Handy–Bessis bounds for a linear rotor in the potential 3 cos²θ, with M = 1

A linear rigid rotor at an angle θ to a field has H = J² + V, with V = 3 cos²θ, in units of its rotational constant. Its angular momentum about the field is M = 1, and J is not truncated. Bound the lowest level of this sector, E₀.

Bounds, including derived ones, are rounded outwards (lower ones down, upper ones up). Widths and widening factors come from the printed numbers.

Let z = cos θ, with a prime for d/dz. The lowest state has no node, so μₜ = ∫zᵗ Gψ dz, with G = (1 − z²)^(1/2), are the moments of a positive measure. For a test function Gh, (H − E)Gh = GR with
  R = (z² − 1)h″ + 4zh′ + (3z² + 2 − E)h.
At E = E₀, ∫GRψ dz = 0. Taking h = zᵗ for even t gives
  3μₜ₊₂ + [(t + 1)(t + 2) − E]μₜ − t(t − 1)μₜ₋₂ = 0
With μ₀ = 1, in terms of E alone,
  μ₂ = (−2 + E)/3
  μ₄ = (30 − 14E + E²)/9
  μ₆ = (−972 + 486E − 44E² + E³)/27
  μ₈ = (57132 − 29448E + 3040E² − 100E³ + E⁴)/81
  μ₁₀ = (−5305176 + 2789100E − 310440E² + 12208E³ − 190E⁴ + E⁵)/243

Their Hankel matrix must be positive, also when weighted by 1 − z². For instance,
  μ₄ − μ₂² = (26 − 10E)/9 ≥ 0
  μ₂μ₆ − μ₄² = (348 − 368E + 106E² − 6E³)/27 ≥ 0
Where that fails, some h has R > 0, which the integral above forbids at E₀. At E = 2.44,
  h = −z² + 4.3
  h′ = −2z
  h″ = −2
  R = −3z⁴ + 3.34z² + 0.108
R is positive for −1 < z < 1, with minimum 0.11 at z = 0. As h > 0 too, the local energy E + R/h exceeds E, and E₀ > 2.44 (Barta).
At E = 2.62,
  h = z² − 3.5
  h′ = 2z
  h″ = 2
  R = 3z⁴ − 1.12z² + 0.17
R is positive for −1 < z < 1, with minimum 0.065 at z ≈ ±0.432. Here h < 0, so the local energy E + R/h is below E, and E₀ < 2.62.
The table has the best bounds found as more moments are used, each with an exactly checked h. Diagonalization guides the search for E. The interval's width is relative to the first excitation energy in this sector, E₁ − E₀ ≈ 4.69.

moments up to | largest parity block | E₀ | width | seconds
z² | 1 | [1.9, 5.1] | 0.68 | 0.03
z⁴ | 2 | [2.47, 2.601] | 0.028 | 0.04
z⁶ | 2 | [2.5610, 2.5638] | 6.0×10⁻⁴ | 0.05
z⁸ | 3 | [2.561954, 2.561987] | 7.0×10⁻⁶ | 0.05
z¹⁰ | 3 | [2.56197523, 2.56197549] | 5.5×10⁻⁸ | 0.06

With moments up to z⁴: leaving out the matrix weighted by 1 − z² widens the interval to [1.9, 2.601], by a factor of 5.4.

Perturbation theory about the free rotor multiplies its lowest state by 1 + h₁ + h₂ + …, with
  h₁ = −0.3z²
  h₂ = (144z² + 225z⁴)/7000
Its partial sums, of the terms as rounded, compare with the best bounds on E₀ as follows.

order | energy term | sum | (sum − nearer bound)/(E₁ − E₀)
0 and 1 | 2.6 | 2.600000000 | 0.0081
2 | −36/875 ≈ −0.041142857 | 2.558857143 | −6.6×10⁻⁴
3 | 72/21875 ≈ 0.003291429 | 2.562148572 | 3.7×10⁻⁵
4 | ≈ −0.000170373 | 2.561978199 | 5.8×10⁻⁷
5 | ≈ −0.000004999 | 2.561973200 | −4.3×10⁻⁷
6 | ≈ 0.000002394 | 2.561975594 | 2.2×10⁻⁸

Let E* be the lowest level for M = 2. With test functions (1 − z²) h,
  R = (z² − 1)h″ + 6zh′ + (3z² + 6 − E)h
  3μₜ₊₂ + [(t + 2)(t + 3) − E]μₜ − t(t − 1)μₜ₋₂ = 0
  μ₂ = (−6 + E)/3
  μ₄ = (126 − 26E + E²)/9
  μ₆ = (−5508 + 1254E − 68E² + E³)/27
At E = 6.34,
  h = −z² + 5.7
  h′ = −2z
  h″ = −2
  R = −3z⁴ + 3.44z² + 0.062
R is positive for −1 < z < 1, with minimum 0.062 at z = 0. Also h > 0, so E* > 6.34.
At E = 6.44,
  h = z² − 4.8
  h′ = 2z
  h″ = 2
  R = 3z⁴ − 0.84z² + 0.112
R is positive for −1 < z < 1, with minimum 0.053 at z ≈ ±0.374. Here h < 0, so the local energy E + R/h is below E, and E* < 6.44.
Moments up to z¹⁰ put E* in [6.41200659, 6.41200665], and E* − E₀ in [3.85003110, 3.85003142].